Error bounds on the spin population of P in triplet PBr

PBr has a bond of 2.20 Å, with z pointing from P to Br. Ĥ is the Coulomb Hamiltonian of 12 electrons (38 more are frozen) in 8 orbitals: 10σ² 11σ² 12σ² 5π⁴ 6π² of Hartree–Fock (ROHF) in cc-pVTZ, and the virtual combination closest to the STO-3G space. Its rounded integrals define a finite-basis problem, not the continuum one. Energies are in mEh, with totals counted from E(ROHF) = −2913.208 Eh. The spin-averaged Fock levels are 10σ −1038 (86% on Br), 11σ −734 (74% on P), 12σ −467 (54% on Br), 5π −451 (95% on Br), 6π −165 (95% on P) and 13σ 217 (66% on P). Percentages are uncertified weights of orbitals on atoms and, below, of vectors in excitations i → a of the ROHF determinant (only the largest are listed).

ψ is the lowest of 96 ³A₂ states (in C₂v), and A is the spin population of P, n↑ − n↓ on that atom for the largest S_z. Operators are projected on these states. Atomic orbitals are the valence STO-3G functions, projected on the active orbitals and Löwdin-orthogonalized. Enclose ⟨A⟩ in ψ from the means E, a and standard deviations σ, Δ of Ĥ, A in trial states φ: Ritz vectors in the Hartree–Fock determinant's Krylov spaces. A sharp floor under the second level may be used. Bounds are rounded outwards. Widths are taken from the printed bounds; other table entries, intermediate steps and diagnostics use unrounded values.

As an exception, ratios quoted in the text come from the printed numbers. Bounds on sin θ and the margin after ± are rounded up, and the worst-case cos θ down.

The one-electron matrix of n↑ has the rounded eigenvalues 0 (×4), 1 (×4). Filling the unrounded ones from either end with 7 up spins and 5 down spins gives A₋ = −1 ≤ A ≤ A₊ = 3. The determinant's Δ² = 0.563² is 48% 12σ → 13σ, 29% 5π → 6π and 15% 10σ → 13σ, and its σ² = 142² is 36% 12σ² → 13σ², 20% 11σ² → 13σ² and 18% 12σ 5π → 6π 13σ. The second ³A₂ level (90% 5π → 6π), rounded down, is β = 194. A verified Cholesky factorization of Ĥ − β plus a rank-one term proves that only ψ lies below it (this step needs the whole matrix, and is not timed below).

Write ψ = φ cos θ + χ sin θ, with χ ⊥ φ. Any admixture of levels above β adds to the spread of φ's energy, so (Temple, Eckart) tan θ ≤ σ/(β − E), which for Krylov 2 is 55.47/(194 + 16.9): at worst, sin θ = 0.255 and cos θ = 0.9669. If B ⪰ 0 has mean b in φ, Cauchy–Schwarz gives ⟨B⟩ ≥ ⟨ψ|B|φ⟩²/b ≥ (b cos θ − Δ sin θ)²/b for a positive bracket (Weinhold). Here a = 1.917 and Δ = 0.5862. For B = A + 1 the bracket is 2.917×0.9669 − 0.5862×0.255 = 2.671, so ⟨A⟩ ≥ −1 + 2.671²/2.917 ≈ 1.44. For B = 3 − A the bracket is 1.083×0.9669 − 0.5862×0.255 = 0.898, so ⟨A⟩ ≤ 3 − 0.898²/1.083 ≈ 2.26. Without Δ, the bound a ± (A₊ − A₋) sin θ = 1.917 ± 1.02 is 2.5 times as wide.

The same steps for each trial state, with the milliseconds taken to find it, give:
φ | dimension | ms | E | σ | a | Δ | sin θ ≤ | lower | upper
ROHF | 1 | <0.1 | 0.0 | 142 | 1.902 | 0.563 | 0.591 | 0.39 | 2.73
Krylov 2 | 2 | 0.2 | −16.9 | 55.5 | 1.917 | 0.586 | 0.255 | 1.44 | 2.26
Krylov 4 | 4 | 0.3 | −19.5 | 17.2 | 1.925 | 0.593 | 0.0805 | 1.81 | 2.03
Krylov 6 | 6 | 0.4 | −19.8 | 8.81 | 1.923 | 0.598 | 0.0412 | 1.86 | 1.98
Krylov 8 | 8 | 0.5 | −19.9 | 2.92 | 1.918 | 0.602 | 0.0137 | 1.900 | 1.935
Krylov 12 | 12 | 0.6 | −19.9 | 0.250 | 1.9135 | 0.603 | 0.00117 | 1.9120 | 1.9149
Krylov 16 | 16 | 0.7 | −19.9 | 0.0171 | 1.91317 | 0.604 | 8.00×10⁻⁵ | 1.91307 | 1.91327

The ROHF value, 1.901995, is first excluded by Krylov 12, and Krylov 16 proves that correlation in this space raises ⟨A⟩ by 0.01107 to 0.01128. ⟨A⟩ is positive, as ROHF is the first to prove. The width at Krylov 16 is 1.8% of 0.0112, the distance from ROHF's 1.9020 to the uncertified true 1.9132.

Diagonalization (uncertified) gives E₀ = −19.89 and ⟨A⟩ = 1.913166, and locates the slack. For some of the trial states, the table compares the bound on sin θ that an exact E₀ would allow with the true value, and then shows what the error χ is made of and how much it changes ⟨A⟩:
φ | E − E₀ | Eckart's √((E − E₀)/(β − E₀)) | true sin θ | χ | unsigned cosine of χ and (A − a)φ | linear term, sin 2θ ⟨χ, Aφ⟩ | ⟨A⟩ − a
Krylov 2 | 3.0 | 0.12 | 0.073 | 61% singles | 0.020 | −0.0017 | −0.0042
Krylov 4 | 0.38 | 0.042 | 0.034 | 87% singles | 0.27 | −0.011 | −0.012
Krylov 6 | 0.089 | 0.021 | 0.016 | 88% singles | 0.51 | −0.0098 | −0.010
Krylov 8 | 0.010 | 0.0070 | 0.0052 | 87% singles | 0.76 | −0.0047 | −0.0048
Krylov 12 | 7.6×10⁻⁵ | 0.00060 | 0.00038 | 75% singles | 0.65 | −0.00030 | −0.00030

At Krylov 4, the bound on sin θ is 2.4 times the truth: it allows for an error only 214 above E₀, while the root-mean-square excitation is 507.

With Krylov 16's sin θ ≤ 8.00×10⁻⁵, other observables are bounded too:
observable | range | ROHF | a | Δ | lower | upper
spatial extent, Σr² over the 12 active electrons, about the centre of nuclear charge (in a₀²) | [92, 142.4] | 112.6367 | 112.7852 | 7.29 | 112.7840 | 112.7864
quadrupole moment Θ_zz, ½Σq(3z² − r²) over all charges q, about the centre of nuclear charge (in ea₀²) | [−27, 20.1] | 1.8565 | 1.7369 | 7.64 | 1.7356 | 1.7382

Varying P–Br, with new orbitals, Krylov 16 gives:
P–Br | β − E | σ | sin θ ≤ | range | a | Δ | lower | upper
1.90 Å | 259 | 0.00192 | 7.42×10⁻⁶ | [−1, 3] | 1.789389 | 0.665 | 1.789379 | 1.789400
2.20 Å | 214 | 0.0171 | 8.00×10⁻⁵ | [−1, 3] | 1.91317 | 0.604 | 1.91307 | 1.91327
2.60 Å | 167 | 0.0784 | 0.000470 | [−1, 3] | 2.0398 | 0.537 | 2.0392 | 2.0403
3.00 Å | 127 | 0.207 | 0.00163 | [−1, 3] | 2.1528 | 0.474 | 2.1512 | 2.1544
3.50 Å | 91 | 0.419 | 0.00462 | [−1, 3] | 2.2881 | 0.380 | 2.2844 | 2.2916

So ⟨A⟩ rises at each step from 1.90 Å to 3.50 Å.